Weighted clusters for the mixed-field Ising antiferromagnet on the star lattice with centred triangles, J = (1, 1, 1), g = 2, h = 1.5

Spins 1/2 with Pauli matrices X, Y, Z sit on the infinite star lattice with centred triangles. Its 2D cell has eight sites (A1 to A6, B1, B2), and A6(0,−1) is A6 shifted by (0,−1) cells. Each cell's 15 bonds form three symmetry classes:
class 1, J₁ = 1: A1–A2, A1–A3, A2–A3, A4–A5, A4–A6, A5–A6 (making triangles)
class 2, J₂ = 1: A1–A6(0,−1), A2–A4, A3–A5(−1,0) (making dimers)
class 3, J₃ = 1: A1–B1, A2–B1, A3–B1, A4–B2, A5–B2, A6–B2 (spokes, making three-arm stars)
H = Σ J ZᵢZⱼ − h Σ Xᵢ − g Σ Zᵢ counts each bond once, with g = 2 and h = 1.5. Bound the ground-state energy per site, e.

Bounds are rounded outwards (lower ones down, upper ones up), and a tiny safety margin can shift even round values. Gaps and percentages come from the printed numbers.

Let z₁, z₂, z₃ be the means of ⟨ZZ⟩ over each class, x(A), x(B) those of ⟨X⟩ over each letter's sites and m(A), m(B) those of ⟨Z⟩ over each letter's sites. Then e = 0.75 z₁ + 0.375 z₂ + 0.75 z₃ − 1.125 x(A) − 0.375 x(B) − 1.5 m(A) − 0.5 m(B). A site's X term anticommutes with its half of its bonds plus its Z term, of norm 4 at an A site and 3.5 at a B site. Their squares add, so e ≥ −(3/4)√(1.5² + 4²) − (1/4)√(1.5² + 3.5²) ≥ −4.1560.

Any state bounds e from above. These repeat a unit along the given cell vectors, perhaps with commuting or disjoint gates on top, so that interval arithmetic can evaluate them on the infinite lattice.
optimized unit | repeated by | e ≤
eight unentangled spins | (1,0) (0,1) | −1.8953
eight spins with 15 commuting gates exp(−iθSᶻSᶻ), one a bond, in local axes | (1,0) (0,1) | −2.0291
one 16-site cluster | (1,0) (1,−2) | −2.0224
one 16-site cluster joined by three 4-site gates | (1,0) (1,−2) | −2.0461

For Anderson's cluster bound, spread one cell's total couplings, 6 for z₁, 3 for z₂, 6 for z₃, −9 for x(A), −3 for x(B), −12 for m(A) and −4 for m(B), over the matching terms in a cluster, to make an operator W. Averaged over its symmetry copies, ⟨W⟩ = 8e in the ground state, so e ≥ λ/8 for its lowest eigenvalue λ. The weights can be tuned, and other terms added with weights that cancel over equivalent places, since neither changes that average. These are five of 32 clusters tried with tuned weights, each the best trade-off of bound and simplicity in its size range, except III, picked as a weaker contrast:
I, A1 with three of its four neighbours and two further sites: A1, B1, A2, A3, A4, A5(−1,0)
II, B1 with its three neighbours and three further sites: B1, A1, A2, A3, A4, A5(−1,0), A6(0,−1)
III, a class-1 triangle with three of its four neighbours and three further sites: A1, A2, A3, A4, A5(−1,0), A6(0,−1), B2, B2(−1,0), B2(0,−1)
IV, B1 with its three neighbours and six further sites: B1, A1, A2, A3, A4, A5(−1,0), A6(0,−1), B2, B2(−1,0), B2(0,−1)
V, a class-2 bond with its six neighbours and four further sites: A1, A6(0,−1), B1, B2(0,−1), A2, A3, A4(0,−1), A5(0,−1), A4, A2(0,−1), A5(−1,0), A3(1,−1)

The table has certified lower bounds on e, with the number of free weights in brackets. The gap is from a row's best bound to the best trial state's energy, relative to that energy's magnitude, 2.0461.
cluster | sites | bonds by class | equal weights | tuned weights | added pair terms | added three-site terms | gap | seconds
I | 6 | 3+2+3 | −2.2643 | −2.0593 (6) | −2.0529 (20) | −2.0529 (70) | 0.33% | 0.5
II | 7 | 3+3+3 | −2.3009 | −2.0531 (2) | −2.0529 (3) | none free | 0.33% | 0.2
III | 9 | 3+3+3 | −2.2246 | −2.2223 (2) | −2.2220 (3) | none free | 8.6% | 0.3
IV | 10 | 3+3+6 | −2.1663 | −2.0529 (5) | −2.0512 (16) | −2.0512 (44) | 0.25% | 4
V | 12 | 6+5+6 | −2.2376 | −2.0500 (7) | −2.0484 (39) | not run | 0.11% | 7
On V, tuned weights close 98% of the gap from −2.2376 and added pair terms 0.84%. The 7 sites of II beat the 9 of III by 0.1691.

Number the sites of II from 1 to 7. Each row's terms share its weight evenly.
for | terms | equal weight | mean in a ground state of that W | tuned weight
z₁ | 2–3, 2–4, 3–4 | 6 | −0.257 | 6
z₂ | 2–7, 3–5, 4–6 | 3 | −0.147 | 3
z₃ | 1–2, 1–3, 1–4 | 6 | −0.092 | 6
x(A) | 2, 3, 4 | −4.5 | 0.868 | −8.7
x(A) | 5, 6, 7 | −4.5 | 0.622 | −0.3
x(B) | 1 | −3 | 0.612 | −3
m(A) | 2, 3, 4 | −6 | −0.052 | −10.8
m(A) | 5, 6, 7 | −6 | 0.764 | −1.2
m(B) | 1 | −4 | 0.765 | −4
Equal weights let m(A) be −0.052 on site 2 but 0.764 on the equivalent site 5. Tuning gives these two terms the weights −3.6 and −0.40, and both means become 0.257 in a mixture of the tuned W's lowest states. With these rounded weights, interval Cholesky factorization proves W ≥ −16.4258, so e ≥ −2.0533. The table's −2.0531 comes from a separate certificate, with the weights tuned to seven decimals.

The best lower bound is the table's entry for V with added pair terms, whose certificate isn't printed. So −2.0484 ≤ e ≤ −2.0461, which is 0.1508 to 0.1531 below the unentangled state's −1.8953. Diagonalizing 16 sites with periods (1,0) (1,−2) gives an uncertified −2.0493, which the lower bound rules out for the infinite lattice.
uncertified mean | optimum of cluster V | best trial state | difference × coefficient in e
z₁ | −0.0926 | −0.0835 | 0.0068
z₂ | −0.1993 | −0.1837 | 0.0059
z₃ | 0.0397 | 0.0358 | −0.0029
x(A) | 0.8653 | 0.8700 | −0.0053
x(B) | 0.8032 | 0.8050 | −0.0007
m(A) | 0.2622 | 0.2655 | −0.0050
m(B) | 0.5320 | 0.5253 | 0.0034
The last column adds up to 0.0022, which differs from cluster V's gap of 0.0023 owing to rounding.

Retuning cluster IV, without added terms, at other values of h gives these bounds, beside some of its uncertified means:
h | e ≥ | x(A) | x(B)
0 | −1.1251 | −0.002 | −0.0002
0.5 | −1.3233 | 0.58 | 0.40
1 | −1.6507 | 0.78 | 0.68
2 | −2.4879 | 0.90 | 0.86
2.5 | −2.9395 | 0.92 | 0.89
3.5 | −3.8697 | 0.95 | 0.93
Used as a trial state at another h, the original ground state has energy e + (−0.75 x(A) − 0.25 x(B))(h − 1.5), which can't be below that row's bound. Since e ≤ −2.0461, h = 2 gives 0.75 x(A) + 0.25 x(B) ≤ (−2.4879 + 2.0461)/(−0.5) ≤ 0.884 and h = 1 gives 0.75 x(A) + 0.25 x(B) ≥ (−1.6507 + 2.0461)/0.5 ≥ 0.790.